The mixture A₅B in a three-dimensional trap, with Gaussian forces

Five bosons A of mass 1 and one particle B of mass 6 move in ℝ³, each with p²/2m + ½mx² (ħ = ω = 1). A pair at distance r has V = 2 exp(−r²) for AA and V = −4 exp(−r²) for AB. E is the ground-state energy.

Bounds, including those on the pairs' levels, are rounded outwards (lower ones down, upper ones up). The gap and percentages come from the printed numbers.

The total mass is 5 + 6 = 11. Post's identity makes H − 3/2 a sum of pair terms ½wp² + ½kr² + V, with k = mm′/11 and w = (m + m′)²/(11mm′). Bazley's projection certifies their levels.
pair | number | k | w | √(wk) | first order | level ≥
AA | 10 | 1/11 | 4/11 | 0.1818 | 0.2727 + 0.3849 | 0.4471
AB | 5 | 6/11 | 49/66 | 0.63636 | 0.9545 − 1.2542 | −0.8885
So E ≥ 1.5 + 10 × 0.4471 − 5 × 0.8885 = 1.5285.

The internal kinetic energy of A₅ can be reshared, since any normalized mix of pᵢ − P/N, pⱼ − P′/N′ and two species' relative momentum is conjugate to r, with P and P′ their total momenta. A share s from N bosons of total mass M gives like pairs w = 4s/M, and n unlike pairs √w = Σ√(s(N − 1)²/Mn) + √((M + M′)²/11MM′n). A gives 0.1 (was 5/11) to AA and 0.9 (was 6/11) to AB (0.21 s to optimize).
pair | w, rounded down | √(wk) | first order | level ≥
AA | 0.1 × 4/5 ≥ 0.080000 | 0.08528 | 0.1279 + 0.7413 | 0.3292
AB | [√(0.9 × 16/25) + √(11/150)]² ≥ 1.0603 | 0.76049 | 1.1407 − 1.0797 | −0.4344
Now E ≥ 1.5 + 10 × 0.3292 − 5 × 0.4344 = 2.6200.

From above take exp(−½Σar²), with a = −0.00099 for AA and 1.06 for AB. A pair has ⟨r²⟩ = (3/2)R and ⟨exp(−r²)⟩ = (1 + R)^(−3/2), where R is its resistance in a network of conductances a. Modes within A have stiffness −5 × 0.00099 + 1 × 1.06 = 1.05505. Energies are rounded up.
pair | R | (3/4)a(1/m + 1/m′) | (3/4)kR | ⟨V⟩ | all such pairs
AA | 2/1.05505 ≈ 1.896 | −0.0014 | 0.1293 | 0.4059 | 5.3380
AB | (4/5)/1.05505 + 1/5.300 ≈ 0.9469 | 0.9275 | 0.3874 | −1.4724 | −0.7875
With the centre of mass, E ≤ 6.0505.

So 2.6200 ≤ E ≤ 6.0505. The gap 3.4305 is 30% of the trial state's Σ|⟨V⟩| = 11.4, and resharing closed 24% of Post's. Gaussians of the unrounded widths overshoot the reshared levels by totals of 2.3765 for AA and 0.9459 for AB, leaving 0.1081 for the trial state's extra kinetic energy and rounding. Attraction wins, as E is below the free 9.

Changing only AB gives:
V for AB | A's share to AB | Post | reshared | upper
4 exp(−r²) | 0.48 | 14.444 | 14.453 | 15.950
−2 exp(−r²) | 0.82 | 6.798 | 7.211 | 9.351
−8 exp(−r²) | 0.956 | −11.227 | −8.687 | −2.827